Order of two Bloch levels at X in a rectangular lattice with plane group pm

A particle in the infinite continuum has H = −∇² + V, with

V = 0.2 C₁ − 0.3 C₂ + 0.2 C₃
C₁ = cos y
C₂ = sin y
C₃ = cos x cos y

The coordinates are the phases bᵢ·r of the cell's reciprocal basis, so ∇² = ∂x² + 2∂y², with energies in units of ħ²b₁²/2m. Reciprocal vectors G = (h, j) have integer entries, and |G|² = h² + 2j².

At Bloch vector k = (1/2, 0), sector A is even under (x, y) → (−x, y). Sector B is odd under (−x, y). Bound their lowest levels, E_A and E_B, and Δ = E_B − E_A.

Bounds are rounded outwards (lower ones down, upper ones up). Percentages, and bounds on Δ for this V, come from the printed numbers.

Term by term V ≥ −(0.2×1 + 0.3×1 + 0.2×1) = −0.7, and subdividing the cell proves V ≥ v = −0.501.

Sector A has symmetrized waves of kinetic energy 0.25, 2.25, 2.25, …, of which eight are needed.

function | kinetic energy t | mean square
f₁ = cos(x/2) | 0.25 | 1/2
f₂ = cos(3x/2) | 2.25 | 1/2
f₃ = cos(x/2) cos y | 2.25 | 1/4
f₄ = cos(x/2) sin y | 2.25 | 1/4
f₅ = cos(3x/2) cos y | 4.25 | 1/4
f₆ = cos(x/2) cos 2y | 8.25 | 1/4
f₇ = cos(x/2) sin 2y | 8.25 | 1/4
f₈ = cos(3x/2) cos 2y | 10.25 | 1/4

C₁f₁ = f₃
C₂f₁ = f₄
C₃f₁ = (1/2) f₃ + (1/2) f₅
Vf₁ = 0.3 f₃ − 0.3 f₄ + 0.1 f₅
C₁f₃ = (1/2) f₁ + (1/2) f₆
C₂f₃ = (1/2) f₇
C₃f₃ = (1/4) f₁ + (1/4) f₂ + (1/4) f₆ + (1/4) f₈
Vf₃ = 0.15 f₁ + 0.05 f₂ + 0.15 f₆ − 0.15 f₇ + 0.05 f₈

So f₁ has energy θ = 0.25, and squared couplings (after normalization) w₃ = 0.3²/2 = 0.045, w₄ = 0.3²/2 = 0.045 and w₅ = 0.1²/2 = 0.005. Orthogonal to f₁ and f₃, H ≥ t + v ≥ 2.25 − 0.501 = 1.749. So E = 0.1975 is a lower bound if the Schur complement of H − E on f₁ and f₃ is nonnegative. Each other function lowers that by at most the product of its couplings over t + v − E, which leaves 1/2 × [[a, b], [b, c]], with
a = 0.0525 − 0.045/1.5515 − 0.005/3.5515 ≥ 0.02208
c = 1.02625 − 0.0025/1.5515 − 0.0225/7.5515 − 0.00125/9.5515 ≥ 1.02152
b = 0.15
As a > 0 and ac ≥ b², E_A ≥ 0.1975. From above, f₁ + u f₃ has energy (0.25 + 0.3 u + 1.125 u²)/(1 + 0.5 u²), and u = −0.15 gives E_A ≤ 0.2278.

Sector B starts at t = 0.25, 2.25, 2.25, …, of which seven are needed.

function | t | mean square
g₁ = sin(x/2) | 0.25 | 1/2
g₂ = sin(x/2) sin y | 2.25 | 1/4
g₃ = sin(x/2) cos y | 2.25 | 1/4
g₄ = sin(3x/2) cos y | 4.25 | 1/4
g₅ = sin(x/2) sin 2y | 8.25 | 1/4
g₆ = sin(x/2) cos 2y | 8.25 | 1/4
g₇ = sin(3x/2) sin 2y | 10.25 | 1/4

C₁g₁ = g₃
C₂g₁ = g₂
C₃g₁ = −(1/2) g₃ + (1/2) g₄
Vg₁ = −0.3 g₂ + 0.1 g₃ + 0.1 g₄
C₁g₂ = (1/2) g₅
C₂g₂ = (1/2) g₁ − (1/2) g₆
C₃g₂ = −(1/4) g₅ + (1/4) g₇
Vg₂ = −0.15 g₁ + 0.05 g₅ + 0.15 g₆ + 0.05 g₇

Here θ = 0.25, and w₂ = 0.3²/2 = 0.045, w₃ = 0.1²/2 = 0.005 and w₄ = 0.1²/2 = 0.005. Keeping g₁ and g₂, with E = 0.223 below 2.25 − 0.501:
a = 0.027 − 0.005/1.526 − 0.005/3.526 ≥ 0.0223
c = 1.0135 − 0.0125/7.526 − 0.00125/9.526 ≥ 1.0117
b = −0.15
As a > 0 and ac ≥ b², E_B ≥ 0.223. From above, g₁ + u g₂ has energy (0.25 − 0.3 u + 1.125 u²)/(1 + 0.5 u²), and u = 0.15 gives E_B ≤ 0.2278.

So far −0.0048 ≤ Δ ≤ 0.0303, which leaves the order open. Now let P project on a sector's n functions of least kinetic energy, listed above or not. Ritz's upper bound ignores the rest. Schur's lower bound keeps the couplings to them, but lowers V to −0.501 among them. Aronszajn's lowers W = V + 0.501 ≥ 0 to WP(PWP)⁻¹PW, and also bounds the second level, which Temple's inequality needs.

sector | n | Ritz (upper) | Schur | Aronszajn | Temple | (upper − best lower)/splitting | time
A | 1 | 0.250 | 0.190 | 0.196 | 0.186 | 278% | 3 ms
A | 4 | 0.2060 | 0.2044 | 0.2044 | 0.2028 | 8.2% | 3 ms
A | 11 | 0.204595 | 0.204582 | 0.204582 | 0.204538 | 0.067% | 3 ms
A | 25 | 0.20458338 | 0.20458337 | 0.20458337 | 0.20458337 | 5.1×10⁻⁵% | 4 ms
B | 1 | 0.250 | 0.215 | 0.218 | 0.213 | 165% | 3 ms
B | 4 | 0.2254 | 0.2238 | 0.2238 | 0.2225 | 8.2% | 3 ms
B | 11 | 0.2240310 | 0.2240231 | 0.2240232 | 0.2239924 | 0.040% | 3 ms
B | 25 | 0.22402355 | 0.22402354 | 0.22402354 | 0.22402354 | 5.1×10⁻⁵% | 4 ms

Hence 0.01944016 ≤ Δ ≤ 0.01944018, and A is lower. Among all the levels at this k (uncertified), E_A is band 1 and E_B is band 2.

First-order perturbation theory gives Δ = 0, missing the splitting. Second order gives 0.25 − 0.09/2 − 0.005/4 ≈ 0.20375 for A, which is provably too low, by about 4.3% of |Δ|. For B it gives 0.25 − 0.05/2 − 0.005/4 ≈ 0.22375, which is provably too low, by about 1.4% of |Δ|.

By Hellmann–Feynman, ⟨C⟩ is a level's slope in that term's amplitude. Every term has mean 0 in f₁ and g₁. The means in the converged states are uncertified, and the last column is proved.

term | mean in state A | in state B | Δ without the term
C₁ | −0.14 | −0.05 | [−0.000001, 0.000001]
C₂ | 0.14 | 0.15 | [0.0198, 0.0199]
C₃ | −0.08 | 0.01 | [−0.000001, 0.000001]